The bottom of a frustrated band on an infinite decorated chain of four sites per cell

The operator cᵢ† puts a particle on site i. H is the sum of h over all shifts of the site numbers by multiples of 4. Enclose the lowest one-particle energy E₀ for
  (a) h = (2c₁†c₂ + c₁†c₃ − c₁†c₄ − c₁†c₆ + c₂†c₅ + c₄†c₇ + h.c.) + 2c₁†c₁
  (b) h = (2c₁†c₂ + c₁†c₃ + c₁†c₄ + c₁†c₆ + c₂†c₅ + 2c₄†c₇ + h.c.) − c₂†c₂ − c₄†c₄
  (c) h = (c₁†c₂ − c₁†c₃ + 2c₁†c₄ + 2c₁†c₆ + c₂†c₅ − c₄†c₇ + h.c.) + 2c₁†c₁
  (d) h = (c₁†c₂ + c₁†c₃ − c₁†c₄ − 2c₁†c₆ + c₂†c₅ − 2c₄†c₇ + h.c.) + c₁†c₁ + c₂†c₂ + c₃†c₃ − c₄†c₄

Bounds, including intermediate ones, are rounded outwards (lower ones down, upper ones up). Percentages come from the rounded numbers as printed.

(a) For amplitudes that gain a phase z = exp(ik) per cell, H becomes
  [2, 2 − z + z⁻¹, 1, −1]
  [2 − z⁻¹ + z, 0, 0, 0]
  [1, 0, 0, z⁻¹]
  [−1, 0, z, 0]
Making every hopping negative can only lower E₀, as replacing ψ by |ψ| shows. The least ratio Hψ/ψ of any positive ψ is then a lower bound (Barta). With all hoppings negative and z = 1, (7, 8, 3, 3) goes to (−24, −28, −10, −10), so E₀ ≥ −7/2 = −3.5.

With the true signs, and x = cos k in [−1, 1], the leading minors of H + 2.4 are
  4.4
  4x² + 2.56 ≥ 2.56, least at x = 0
  9.6x² + 3.744 ≥ 3.744, least at x = 0
  19.04x² − 4.8x + 0.6656 ≥ 0.3630, least at x ≈ 0.126
The last is never negative and the others are positive, so by Sylvester's criterion E₀ ≥ −2.4. But det(H + 2.3) = 17.16x² − 4.6x − 2.4719 is −2.7603 at x = 0.1, so a level lies below −2.3.

Hence −2.4 ≤ E₀ ≤ −2.3, a gap of 3.6% of the upper bound's depth below the spectrum's mean (at 1/2). Numerically (uncertified) E₀ ≈ −2.3895, so the upper bound has 90% of the slack.

(b) Now H(z) is
  [0, 2 + z + z⁻¹, 1, 1]
  [2 + z⁻¹ + z, −1, 0, 0]
  [1, 0, 0, 2z⁻¹]
  [1, 0, 2z, −1]
With all hoppings negative and z = 1, (2, 2, 1, 1) goes to (−10, −10, −4, −5), so E₀ ≥ −5.

With the true signs, the leading minors of H + 4.7 are
  4.7
  −4x² − 8x + 13.39 ≥ 1.39, least at x = 1
  −18.8x² − 37.6x + 59.233 ≥ 2.833, least at x = 1
  −53.56x² − 92.32x + 148.2121 ≥ 2.3321, least at x = 1
So E₀ ≥ −4.7. But det(H + 4.6) = −50.24x² − 86.08x + 128.2336 is −8.0864 at x = 1, so a level lies below −4.6.

Hence −4.7 ≤ E₀ ≤ −4.6, a gap of 2.4% of the upper bound's depth below the spectrum's mean (at −1/2). Numerically E₀ ≈ −4.6789, so the upper bound has 79% of the slack.

(c) Now H(z) is
  [2, 1 + 2z + z⁻¹, −1, 2]
  [1 + 2z⁻¹ + z, 0, 0, 0]
  [−1, 0, 0, −z⁻¹]
  [2, 0, −z, 0]
With all hoppings negative and z = 1, (3, 3, 2, 2) goes to (−12, −12, −5, −8), so E₀ ≥ −4.

With the true signs, the leading minors of H + 3.7 are
  5.7
  −8x² − 6x + 19.09 ≥ 5.09, least at x = 1
  −29.6x² − 22.2x + 66.933 ≥ 15.133, least at x = 1
  −101.52x² − 61.34x + 173.8021 ≥ 10.9421, least at x = 1
So E₀ ≥ −3.7. But det(H + 3.6) = −95.68x² − 57.36x + 152.3936 is −0.6464 at x = 1, so a level lies below −3.6.

Hence −3.7 ≤ E₀ ≤ −3.6, a gap of 2.4% of the upper bound's depth below the spectrum's mean (at 1/2). Numerically E₀ ≈ −3.6060, so the lower bound has 94% of the slack.

(d) Now H(z) is
  [1, 1 − 2z + z⁻¹, 1, −1]
  [1 − 2z⁻¹ + z, 1, 0, 0]
  [1, 0, 1, −2z⁻¹]
  [−1, 0, −2z, −1]
With all hoppings negative and z = 1, (6, 5, 4, 5) goes to (−23, −19, −12, −19), so E₀ ≥ −23/6 ≥ −3.84.

With the true signs, the leading minors of H + 3.1 are
  4.1
  8x² + 2x + 6.81 ≥ 6.685, least at x = −0.125
  32.8x² + 8.2x + 23.821 ≥ 23.3085, least at x = −0.125
  36.88x² + 25.62x + 5.9741 ≥ 1.5246, least at x ≈ −0.347
So E₀ ≥ −3.1. But det(H + 3) = 32x² + 24x is −4.48 at x = −0.4, so a level lies below −3.

Hence −3.1 ≤ E₀ ≤ −3, a gap of 2.9% of the upper bound's depth below the spectrum's mean (at 1/2). Numerically E₀ ≈ −3.0764, so the upper bound has 76% of the slack.